A moment hierarchy for spins 3/2 on an 18-site fragment of the honeycomb lattice

All 18 sites have spin s = 3/2. H = Σ J Sᵢ·Sⱼ over 21 bonds:
J = 1 on 1–2, 1–5, 2–6, 3–4, 3–7, 4–8, 5–9, 6–7, 6–10, 7–11, 8–12, 9–10, 10–13, 11–12, 11–14, 13–14, 13–15, 14–16, 15–17, 16–18, 17–18
It has 6.9×10¹⁰ states and 6 site symmetries. Enclose its ground-state energy E₀.

Bounds are rounded outwards (lower ones down, upper ones up). Gaps and percentages come from the printed bounds.

Luttinger–Tisza. As a matrix, J + diag(μ) ⪰ 0 for μ = 2 on {1…5,8,9,12,15,16,17,18} and 3 on {6,7,10,11,13,14}. Then H + ½Σ μSᵢ² is a sum of squares, and E₀ ≥ −½Σ μ s(s+1) = −½(12×2×3.75 + 6×3×3.75) ≥ −78.750. With s² instead, unentangled states have ⟨H⟩ ≥ −47.250.

Or split H into solvable pieces and their symmetry images, and add up the minima. S(A) sums the spins on the sites A:
  0.5 S₆·S(2,7,10) ≥ −0.5×(3/2)×(9/2 + 1) = −4.125 [6 images]
  0.5 S₁·S(2,5) ≥ −0.5×(3/2)×(3 + 1) = −3; likewise S₄·S(3,8), S₅·S(1,9), S₈·S(4,12), S₁₇·S(15,18) and S₁₈·S(16,17)
  0.5 S₂·S(1,6) ≥ −0.5×(3/2)×(3 + 1) = −3; likewise S₃·S(4,7), S₉·S(5,10), S₁₂·S(8,11), S₁₅·S(13,17) and S₁₆·S(14,18)
Pairs in several pieces get their full J: 2×0.5 = 1 on 1–2, 1–5, 2–6, 6–7, 6–10 (and pairs equivalent by symmetry). So E₀ ≥ −6×4.125 − 6×3 − 6×3 = −60.75. Luttinger–Tisza's optimum would make 0.5 S₆·S(2,7,10) ≈ −5.6, below its minimum.

Matrix-product states of spin 0 keeping 10, 30, 100 and 300 multiplets (13 s) certify E₀ ≤ −57.143, −57.277, −57.285 and −57.285. From below, minimize ⟨H⟩ over moments that obey ⟨O†O⟩ ≥ 0 for O in a growing span of operators, and two commutator conditions that any ground state meets. Quadratics are Sᵢ·Sⱼ, Sᵢ×Sⱼ and the symmetric traceless tensors SᵢᵃSⱼᵇ (also with i = j). Gaps are relative to the best trial energy, −57.285:
  the identity and the 18 spins, which is Luttinger–Tisza with the best μ (30 moments, <0.1 s): E₀ ≥ −78.750, gap 37%
  + quadratics on the 21 bonds (229 moments, 0.1 s): E₀ ≥ −58.350, gap 1.9%
  + quadratics on 51 pairs within distance 2 (701 moments, 0.5 s): E₀ ≥ −57.903, gap 1.1%
  + quadratics on all 153 pairs (2052 moments, 11 s): E₀ ≥ −57.696, gap 0.72%
  + ⟨[H, Sᵢ·Sⱼ×Sₖ]⟩ = 0 (2052 moments, 8 s): E₀ ≥ −57.658, gap 0.65%
  + ⟨[O†, [H, O]]⟩ ≥ 0 (2052 moments, 20 s): E₀ ≥ −57.563, gap 0.49%
  + Sᵢ(Sⱼ·Sₖ) and Sᵢ·Sⱼ×Sₖ on connected sites (3565 moments, 45 s): E₀ ≥ −57.362, gap 0.13%
So −3.1868 ≤ E₀/18 ≤ −3.1825. Entanglement gains at least −47.25 + 57.285 = 10.035, and the enclosure's width, 0.077, is 0.77% of that.

The quadratics gain 21.054 in reaching −57.696. That bound falls to −59.098 (7% of the gain lost) without Sᵢ·Sⱼ, falls to −68.219 (50% of the gain lost) without Sᵢ×Sⱼ and falls to −57.720 (under 1% of the gain lost) without the tensors.

Uncertified mean ⟨Sᵢ·Sⱼ⟩ in the last relaxation (trial state in brackets), for 48 of the 153 pairs:
  distance 1: −2.92 (−2.91) on 6 pairs like 1–2, −2.85 (−2.85) on 3 pairs like 1–5, −2.71 (−2.70) on 6 pairs like 2–6, −2.48 (−2.48) on 3 pairs like 6–7, −2.54 (−2.54) on 3 pairs like 6–10
  distance 2: 1.97 (1.98) on 6 pairs like 1–6, 2.05 (2.05) on 6 pairs like 1–9
  distance 3: −1.64 (−1.66) on 6 pairs like 1–7
  distance 4: 1.45 (1.48) on 6 pairs like 1–3
  distance 5: −1.33 (−1.36) on 3 pairs like 1–4
The pieces' gap of 6.0% arises as the trial state's unrounded correlations give 0.5 S₆·S(2,7,10) ≈ −3.86 against −4.125, 0.5 S₁·S(2,5) ≈ −2.88 against −3 and 0.5 S₂·S(1,6) ≈ −2.81 against −3.

With ⟨H⟩ at most the trial energy, quadratics and commutators certify that in any ground state ⟨Sᵢ·Sⱼ⟩, averaged over the 3 pairs like 6–7, is in [−2.63, −2.24], out of [−3.75, 2.25]. Likewise S(S+1) ≤ 2.4, so the total spin is at most 1. As no loop is frustrated, Lieb–Mattis does better, and gives exactly 0.